Delsarte–Yudin bounds for 44 particles on the sphere S² with the dome-shaped repulsion max(0, 1 − (r/1.1)²)²

N = 44 classical particles lie on the unit sphere in ℝ³, and r is the chord between two. The energy E sums max(0, 1 − (r/1.1)²)² over all 946 pairs, and E₀ is its minimum. Particles may coincide.

Bounds are rounded outwards (lower ones down, upper ones up). Gaps and the slack on the trial come from the printed bounds, and shares of the slack are rounded so that they add up.

Write max(0, 1 − (r/1.1)²)² as f(t), with t = x·y = 1 − r²/2. The zonal polynomials of S² are P₁ = t, P₂ = (3t² − 1)/2, P₃ = (5t³ − 3t)/2, P₄ = (35t⁴ − 30t² + 3)/8, P₅ = (63t⁵ − 70t³ + 15t)/8, … By the addition theorem, each structure factor S_k = 1 + (1/22) Σ_pairs P_k(t) is a sum of squares. For h = Σ c_k P_k,
E = 968 c₀ − 22 h(1) + Σ_pairs (f − h) + 22 Σ_(k≥1) c_k S_k,
so E₀ ≥ 968 c₀ − 22 h(1) if h ≤ f and c₁, c₂, … ≥ 0. Numerically f = 0.101 + 0.257 P₁ + 0.303 P₂ + 0.240 P₃ + 0.122 P₄ + 0.0190 P₅ − 0.0282 P₆ − 0.0245 P₇ − 0.00154 P₈ + … The negative P₆ term rules out h = f.

Linear programs find h, and interval arithmetic proves h ≤ f. The dual optimum (uncertified) gives a particle w partners at each contact point t, and its first negative S_k shows the least degree worth trying next. Up to degree 2 nothing beats h = 0 noticeably.
degree | t (w) with w ≥ 0.01 | f(t) | lower bound | next S_k ≤ −0.002 (k ≤ 30) | seconds
3 | −0.588 (21.4), 0.538 (21.6) | 0, 0.056 | 26.6 | S₄ = −15 | 0.05
4 | −1 (4.3), −0.376 (20), 0.532 (16.9), 1 (1.8) | 0, 0, 0.051, 1 | 58.22 | S₅ = −7.2 | 0.05
5 | −0.935 (5.3), −0.389 (17.6), 0.47 (17.6), 1 (2.5) | 0, 0, 0.015, 1 | 61.27 | S₈ = −5.5 | 0.05
8 | −1 (3), −0.741 (3.6), −0.377 (16.2), 0.466 (17.6), 1 (2.5) | 0, 0, 0, 0.014, 1 | 61.42 | S₉ = −3.2 | 0.06
11 | −0.986 (3.8), −0.485 (13.2), −0.285 (5.6), 0.461 (17.8), 1 (2.6) | 0, 0, 0, 0.012, 1 | 61.56 | S₁₄ = −0.33 | 0.05
15 | −1 (1), −0.98 (2.8), −0.483 (13.4), −0.28 (5.4), 0.461 (17.8), 1 (2.6) | 0, 0, 0, 0, 0.012, 1 | 61.56 | S₂₀ = −0.23 | 0.05
30 | −1 (1.2), −0.979 (2.6), −0.482 (13.5), −0.278 (5.2), 0.461 (17.8), 1 (2.6) | 0, 0, 0, 0, 0.012, 1 | 61.56 | – | 0.08

The best of 300 descents puts the particles on 12 sites, to within r = 0.02: 8 sites holding 4 and 4 sites holding 3. Between sites t runs from −1 to 0.474. Its S_k start 0.11, 0.031, 0.0096, 0.043, 0.28, 19, 0.0090, 0.027. Its verified energy gives 61.56 ≤ E₀ ≤ 62.91. Random positions average 95.39, so the correlation energy (the amount that the upper bound saves) is 32.48. Relative to the correlation energy, the gap is 112% at degree 3, 14% at 4, 5.0% at 5, 4.6% at 8, 4.2% at 11, 4.2% at 15 and 4.2% at 30.

A short certificate is exactly
h = 0.08613 + 0.2302 P₁ + 0.288 P₂ + 0.2368 P₃ + 0.1238 P₄ + 0.033 P₅ + 0.0019 P₈,
with h ≤ f proved on 14 subintervals. It has h(1) = 0.99983 against f(1) = 1, so E₀ ≥ 61.37. Its slack on the trial is 1.54. From unrounded values, the S_k supply 74.0% of that, including S₁ (36.9%), S₂ (12.7%), S₃ (3.3%), S₄ (7.7%) and S₅ (13.3%). The table shares out the rest, assigning the trial's pairs to the nearest local minimum of f − h.
t | P₁, P₂, P₃, P₄, P₅, P₈ | f | h | pairs | share of slack
−1 | −1, 1, −1, 1, −1, 1 | 0 | −0.00017 | 80 | 0.9%
−0.74 | −0.74, 0.321, 0.097, −0.367, 0.411, 0.229 | 0 | −0.00009 | 0 | 0%
−0.377 | −0.377, −0.287, 0.432, −0.07, −0.298, −0.281 | 0 | −0.00005 | 401 | 4.1%
0.466 | 0.466, −0.174, −0.446, −0.233, 0.161, −0.16 | 0.01377 | 0.01377 | 405 | 20.3%
1 | 1, 1, 1, 1, 1, 1 | 1.00000 | 0.99983 | 60 | 0.7%

The same h gives E₀ ≥ 0.043065N² − 0.499915N for every N.
N | lower | trial's sites × occupancy | upper
42 | 54.97 | 6×4 + 6×3 | 56.63
43 | 58.13 | 7×4 + 5×3 | 59.77
44 | 61.37 | 8×4 + 4×3 | 62.91
45 | 64.71 | 9×4 + 3×3 | 66.07
46 | 68.12 | 10×4 + 2×3 | 69.24

Must particles come close? If all pairs have r ≥ r₀, h ≤ f is only needed there, and degree 30 gives E ≥ 61.68 for r₀ = 0.05, E ≥ 62.69 for r₀ = 0.1 and E ≥ 66.15 for r₀ = 0.2. The last exceeds the upper bound, so every ground state has a pair with r < 0.2.